Borromean windows of AAABB and its parts, in soft-core wells

Particles move in the three-dimensional continuum at zero total momentum, with H = Σkᵢpᵢ² + gΣxᵢⱼ v(rᵢⱼ), p = −i∇ and v(r) = 6 exp(−(r/0.4)²) − exp(−r²). Here k = ħ²/2m is 1 for A and 1 for B, and x is 1 for AA, 1 for AB and 0.8 for BB. Like particles are bosons. For AAA, AAB, ABB, AAAB, AABB and AAABB, numbered as written, bound the critical g above which H has negative spectrum. Which can be bound while none of their parts is?

Bounds are rounded outwards (lower ones down, upper ones up), which can only narrow a proved window. The table's ratios come from the printed bounds, and are also rounded outwards.

Counting nodes at zero energy shows that p² + gv first binds at g₀ ∈ [4.928, 4.9281]. So a pair binds at g₀(kᵢ + kⱼ)/x, which is in [9.856, 9.857] for AA, [9.856, 9.857] for AB and [12.320, 12.321] for BB.
If the kinetic energy T is at least Σaᵢⱼpᵢⱼ², with each pᵢⱼ conjugate to rᵢⱼ, then H ≥ 0 for g ≤ g₀ min(a/x). The naive shares (kᵢ + kⱼ)/(number of bodies − 1) drop each pair's overall motion, and Hall and Post's (kᵢ + kⱼ)(mᵢ + mⱼ)/Σm do not. Better still, take a simplex with squared edges Dᵢⱼ, put (Dⱼₗ − Dᵢₗ)/2Dᵢⱼ of each spectator's pₗ into pᵢⱼ, match T whenever pᵢ = −pⱼ and the rest vanish, and tune D until a is nearly proportional to x. Shares and their equations are exact rationals, used unrounded, and decimals of a/x are rounded down. In the other direction, a trial state has negative energy above g = ⟨T⟩/⟨−Σxv⟩.

AAA. For AA, the naive a/x = 1 gives 4.928, and Hall and Post's 4/3 gives 6.570.

AAB. For AA and AB, the naive a/x = (1, 1) gives 4.928, and Hall and Post's (4/3, 4/3) gives 6.570. Edges D₁₂ = 1 and D₁₃ = 1 give p₁₂ = (p₁ − p₂)/2 and p₁₃ = (p₁ − p₃)/2. Matching needs
a₁₂ + (1/2) a₁₃ = 2
(1/4) a₁₂ + (5/4) a₁₃ = 2
so T = (4/3) p₁₂² + (4/3) (p₁₃² + p₂₃²). Now a/x ≥ (4/3, 4/3), and nothing binds up to 6.570.

ABB. For AB and BB, the naive a/x = (1, 5/4) gives 4.928, and Hall and Post's (4/3, 5/3) gives 6.570. Edges D₁₂ = 21 and D₂₃ = 23 give p₁₂ = (p₁ − p₂)/2 + (1/21)p₃ and p₂₃ = (p₂ − p₃)/2. Matching needs
1.2046 a₁₂ + (1/4) a₂₃ ≈ 2
0.5998 a₁₂ + a₂₃ ≈ 2
so T ≈ 1.422 (p₁₂² + p₁₃²) + 1.147 p₂₃². Now a/x ≥ (1.422, 1.433), and nothing binds up to 7.007.

AAAB. For AA and AB, the naive a/x = (2/3, 2/3) gives 3.285, and Hall and Post's (1, 1) gives 4.928. Edges D₁₂ = 1 and D₁₄ = 1 give p₁₂ = (p₁ − p₂)/2 and p₁₄ = (p₁ − p₄)/2. Matching needs
(3/2) a₁₂ + (1/2) a₁₄ = 2
(1/2) a₁₂ + (3/2) a₁₄ = 2
so T = (p₁₂² + p₁₃² + p₂₃²) + (p₁₄² + p₂₄² + p₃₄²). Now a/x ≥ (1, 1), and nothing binds up to 4.928.

AABB. For AA, AB and BB, the naive a/x = (2/3, 2/3, 5/6) gives 3.285, and Hall and Post's (1, 1, 5/4) gives 4.928. Edges D₁₂ = 30, D₁₃ = 31 and D₃₄ = 33 give p₁₂ = (p₁ − p₂)/2, p₁₃ = (p₁ − p₃)/2 + (1/62)p₂ + (1/31)p₄ and p₃₄ = (p₃ − p₄)/2. Matching needs
a₁₂ + 0.9365 a₁₃ ≈ 2
(1/4) a₁₂ + 1.4854 a₁₃ + (1/4) a₃₄ ≈ 2
1.1332 a₁₃ + a₃₄ ≈ 2
so T ≈ 1.033 p₁₂² + 1.033 (p₁₃² + p₁₄² + p₂₃² + p₂₄²) + 0.8293 p₃₄². Now a/x ≥ (1.032, 1.033, 1.036), and nothing binds up to 5.085.

AAABB. For AA, AB and BB, the naive a/x = (1/2, 1/2, 5/8) gives 2.464, and Hall and Post's (4/5, 4/5, 1) gives 3.942. Edges D₁₂ = 39, D₁₄ = 40 and D₄₅ = 42 give p₁₂ = (p₁ − p₂)/2, p₁₄ = (p₁ − p₄)/2 + (1/80)(p₂ + p₃) + (1/40)p₅ and p₄₅ = (p₄ − p₅)/2. Matching needs
(3/2) a₁₂ + 0.9506 a₁₄ ≈ 2
(1/2) a₁₂ + 1.7513 a₁₄ + (1/4) a₄₅ ≈ 2
1.6538 a₁₄ + a₄₅ ≈ 2
so T ≈ 0.8160 (p₁₂² + p₁₃² + p₂₃²) + 0.8162 (p₁₄² + p₁₅² + p₂₄² + p₂₅² + p₃₄² + p₃₅²) + 0.6501 p₄₅². Now a/x ≥ (0.8160, 0.8162, 0.8126), and nothing binds up to 4.004.

Sums of correlated Gaussians (their number and time in brackets) give upper bounds. The last column is the critical g relative to the g at which one of the cluster's pairs first binds, so it is at most 1.
cluster | critical g ≥ | ≤, small basis | ≤, large basis | ratio
AAA | 6.570 | 8.056 (8, 0.2 s) | 7.998 (32, 1.6 s) | [0.666, 0.812]
AAB | 6.570 | 8.179 (8, 0.2 s) | 8.000 (32, 1.3 s) | [0.666, 0.812]
ABB | 7.007 | 8.718 (8, 0.2 s) | 8.520 (32, 1.1 s) | [0.710, 0.865]
AAAB | 4.928 | 6.632 (6, 0.3 s) | 6.495 (28, 4.0 s) | [0.499, 0.659]
AABB | 5.085 | 6.779 (10, 0.5 s) | 6.699 (48, 8.6 s) | [0.515, 0.680]
AAABB | 4.004 | 5.667 (6, 1.2 s) | 5.542 (28, 20 s) | [0.406, 0.563]
AAA is bound with no bound part for 7.998 < g ≤ 9.856. AAB is bound with no bound part for 8.000 < g ≤ 9.856. ABB is bound with no bound part for 8.520 < g ≤ 9.856. AAAB is bound with no bound part for 6.495 < g ≤ 6.570. AABB has negative spectrum before any pair does, but AAB is only excluded up to 6.570, so which of them binds first is undecided. AAABB has negative spectrum before any pair does, but AAAB is only excluded up to 4.928, so which of them binds first is undecided.